Cutting a C₂₄H₁₄ hydrocarbon with two pentagons and four hexagons into fragments: lower bounds in the Hubbard model

The molecule is C₂₄H₁₄, with the SMILES C1=CC2=CC=C3C(=CC=C4C5=CC=C6C=CC=C6C5=CC=C34)C2=C1. Its 24 carbons, numbered in that order, have one π orbital each, and the 29 bonds are 1–2–…–22, 23–24, 1–24, 3–23, 6–22, 7–23, 10–22, 11–19 and 14–18. The Hamiltonian is H = −t Σ hᵢⱼ + U Σ nᵢ↑nᵢ↓, where hᵢⱼ = Σσ (c†ᵢσ cⱼσ + h.c.) hops along a bond. Here t = 1 and U = 3, so energies are in units of t.

We bound E₀, the lowest energy of this finite lattice model with 24 π electrons, using interacting pieces of at most six atoms.

Bounds are rounded outwards (lower ones down, upper ones up), unless marked “about”. Gaps and percentages come from the printed numbers.

From above, the best determinant found, which breaks spin symmetry with |n↑ − n↓| up to 0.69, gives −16.090 and a matrix-product state of bond dimension 300 gives E₀ ≤ −18.686, with a hopping energy of −29.4. For a lower bound, put xᵢ = nᵢ − 1 and qᵢ = xᵢ²/2. Since Σxᵢ = 0, the on-site terms equal 3Σqᵢ, and any multiple μΣxᵢ can be subtracted. If H is cut into pieces, E₀ is at least the sum of their lowest eigenvalues, each taken over all electron numbers N and spins S (Anderson's bound).

Start with the stars (an atom and its neighbours). Each term is shared equally among those of the 24 pieces that contain it. Here μ = 0. Like pieces share a row.

piece | how many | N, S | energy ≥
−(1/2)(h₁₂ + h₂₃) + q₁ + q₂ + (3/4)q₃ | 12 | 3, 1/2 | −0.9389
−(1/2)(h₁₂ + h₁,₂₄) + q₁ + q₂ + q₂₄ | 2 | 3, 1/2 | −0.9101
−(1/2)(h₂₃ + h₃₄ + h₃,₂₃) + q₂ + q₄ + (3/4)(q₃ + q₂₃) | 2 | 4, 1 | −1.2426
−(1/2)(h₃,₂₃ + h₇,₂₃ + h₂₃,₂₄) + (3/4)(q₃ + q₇ + q₂₃) + q₂₄ | 8 | 4, 1 | −1.2667

So E₀ ≥ −12×0.9389 − 2×0.9101 − 2×1.2426 − 8×1.2667 = −25.7058. The pieces' ground states disagree: ⟨h₅₆⟩ is 1.04 in {5, 6, 7, 22} but 1.37 in {4, 5, 6} (the symmetry-averaged trial state has 1.05), and ⟨q₆⟩ is 0.103 in {6, 7, 8, 23} but 0.202 in {5, 6, 7, 22} (the trial state has 0.167). Moving a little of a term to the piece where it contributes the higher energy raises the sum.

The next table tunes the shares, then adds a free-electron piece that spans the whole graph (its minimum is −Σ|one-electron levels|), and then lets overlapping pieces trade terms Sᵢ·Sⱼ, xᵢxⱼ and longer hops that cancel in the sum. Each entry has its own tuned μ.

pieces | how many | atoms in each | equal | tuned | free piece | trades | gap/hopping energy | seconds
bonds | 29 | 2 | −42.79 | −42.73 | −29.17 | −29.17 | 36% | 1.6
stars | 24 | 3–4 | −25.71 | −23.06 | −23.02 | −22.82 | 14% | 2.5
connected triples | 44 | 3 | −28.81 | −26.79 | −24.96 | −24.71 | 20% | 4.9
pentagons and hexagons | 6 | 5–6 | −24.29 | −24.17 | −22.83 | −22.61 | 13% | 3.5
connected sets of four | 78 | 4 | −28.94 | −22.69 | −22.65 | −21.52 | 9.6% | 35
bonds with all their neighbours | 29 | 4–6 | −25.51 | −22.32 | −22.27 | −20.51 | 6.2% | 48

For the bonds with all their neighbours, the three steps remove 47%, 1% and 26% of the equal shares' gap. The connected sets of four end above the pentagons and hexagons, although the latter have up to six atoms. Without the free piece, the tuned bonds do worse than simply dropping U, which gives about −33.16.

Here is a whole certificate on the pentagons and hexagons, with the shares from the column “free piece” rounded. Here μ = −0.1. Copies are images under the twofold symmetry of H. A piece's slack is its mean in the symmetry-averaged trial state less its bound.

piece | copies | N, S | energy ≥ | slack
−h₁₂ − 0.9h₁,₂₄ − 0.8(h₂₃ + h₂₃,₂₄) − 0.7h₃,₂₃ + 3(q₁ + q₂ + q₂₄) + 1.7q₃ + 2.3q₂₃ + 0.1(x₁ + x₂ + x₂₄) | 2 | 5, 1/2 | −2.624 | 0.332
−0.7h₃₄ − 0.1h₃,₂₃ − 0.9h₄₅ − 0.6h₅₆ − 0.4h₆₇ − 0.3h₇,₂₃ + 1.3q₃ + 3(q₄ + q₅) + 2.1q₆ + 1.8q₇ + 0.7q₂₃ + 0.1(x₃ + x₄ + x₅ + x₆ + x₇ + x₂₃) | 2 | 6, 0 | −1.928 | 0.523
−0.2h₆₇ − 0.3(h₆,₂₂ + h₁₀,₂₂) − 0.6(h₇₈ + h₉,₁₀) − 0.9h₈₉ + 0.9q₆ + 1.2(q₇ + q₂₂) + 3(q₈ + q₉) + 1.8q₁₀ + 0.1(x₈ + x₉ + x₁₀) | 2 | 6, 0 | −1.874 | 0.492
−0.1(h₁,₂₄ + h₄₅ + h₈₉ + h₁₂,₁₃ + h₁₆,₁₇ + h₂₀,₂₁) − 0.2(h₂₃ + h₃,₂₃ + h₁₄,₁₅ + h₁₄,₁₈ + h₁₇,₁₈ + h₂₃,₂₄) − 0.3(h₃₄ + h₁₃,₁₄) − 0.4(h₅₆ + h₆₇ + h₇₈ + h₉,₁₀ + h₁₀,₂₂ + h₁₁,₁₂ + h₁₁,₁₉ + h₁₉,₂₀ + h₂₁,₂₂) − 0.7(h₆,₂₂ + h₇,₂₃ + h₁₀,₁₁ + h₁₈,₁₉) | 1 | free | −10.188 | 1.660

So E₀ ≥ −2×2.624 − 2×1.928 − 2×1.874 − 10.188 = −23.040. The slacks of all copies add up to 4.354, which is this certificate's gap, and 38% of that lies in the free piece. The best entry in the table of all the cuts gives −20.51 ≤ E₀ ≤ −18.686.